Frustrating spins 3/2 and 5/2 on a triangle with a dangling site

Sites 1, 2, 3 have spin s = 5/2; site 4 has spin s = 3/2. H = Σ J Sᵢ·Sⱼ over 4 bonds:
J = 2 on 1–3
J = 1 on 2–3, 3–4
J = x on 1–2
As x rises from 0, bound the first point x* at which the ground state's total spin changes.

Bounds are rounded outwards (lower ones down, upper ones up), and the intercepts and slopes of the states' lines are rounded up. Percentages come from the printed bounds.

Write H = A + xB. For x ≤ 0, Lieb–Mattis applies to the sublattices {1,2,4} and {3}, of spins 2×5/2 + 3/2 = 13/2 and 5/2, so S = 4. Let E be the lowest energy with S = 4, and F that of the other 9 sectors. Certified diagonalization (<0.1 s) gives, at x = 0:
S | multiplets | energy ≥ | slope ⟨B⟩ ≤
0 | 4 | −16.501 | −1.749
1 | 12 | −19.433 | 4.178
2 | 17 | −21.626 | 4.429
3 | 19 | −23.916 | 5.172
4 | 18 | −26.260 | 6.117
5 | 14 | −19.623 | 5.985
6 | 10 | −11.519 | 5.893
7 | 6 | −1.862 | 5.886
The 2 sectors left out have energy ≥ 9.447.

Split B into solvable pieces:
  S₁·S₂ ≥ −(5/2)×(5/2 + 1) = −8.75
So B ≥ −8.75. By Weyl, F ≥ −23.916 − 8.75x while E's state at x = 0 gives E ≤ −26.259 + 6.117x, so x* ≥ 2.343/14.867 ≥ 0.157.

E and F are concave, so they lie above their chords and below their states' lines ⟨A⟩ + x⟨B⟩. The spin holds while one of E's lines is under F's chords, and has changed once one of F's lines is under E's chords. A coarse scan first finds the spin changed at x = 1, so start there.
x = 1: E ≥ −20.338 with line −25.759 + 5.422x, and F ≥ −22.593 (S = 2) with line −19.197 − 3.394x.
  −26.259 + 6.117x minus F's chord is −2.343 at 0 and 2.451 at 1, so x* ≥ 1×2.343/4.794 ≥ 0.48.
  −19.197 − 3.394x minus E's chord is 7.063 at 0 and −2.253 at 1, so x* ≤ 1×7.063/9.316 ≤ 0.76.
x = 0.6: E ≥ −22.634 with line −26.191 + 5.931x, and F ≥ −22.282 (S = 3) with line −22.913 + 1.055x.
  [0, 0.6] is safe: at worst, at 0.6, −22.632 < −22.282.
  −26.191 + 5.931x minus F's chord is −0.3504 at 0.6 and 2.333 at 1, so x* ≥ 0.6 + 0.4×0.3504/2.6834 ≥ 0.652.
  −22.913 + 1.055x minus E's chord is 0.354 at 0.6 and −1.52 at 1, so x* ≤ 0.6 + 0.4×0.354/1.874 ≤ 0.676.
x = 0.69: E ≥ −22.1019 with line −26.1522 + 5.8702x, and F ≥ −22.1945 (S = 3) with line −22.7964 + 0.8724x.
  −26.1522 + 5.8702x minus F's chord is −0.34808 at 0.6 and 0.092738 at 0.69, so x* ≥ 0.6 + 0.09×0.34808/0.440818 ≥ 0.6710.
  −22.7964 + 0.8724x minus E's chord is 0.36104 at 0.6 and −0.092544 at 0.69, so x* ≤ 0.6 + 0.09×0.36104/0.453584 ≤ 0.6717.

So 0.6710 ≤ x* ≤ 0.6717. The width is 0.10% of the lower end, and Weyl's bound reached 23% of that end. To first order in x, S = 0 would cross at (−16.501 + 26.26)/(6.117 + 1.749) ≈ 1.24. Classical spins start to cant near 0.667. Further diagonalization finds a ground state with S = 3 at x = 0.673; S = 2 at x = 1; S = 1 at x = 1.5, 2, 3, 5 and 10.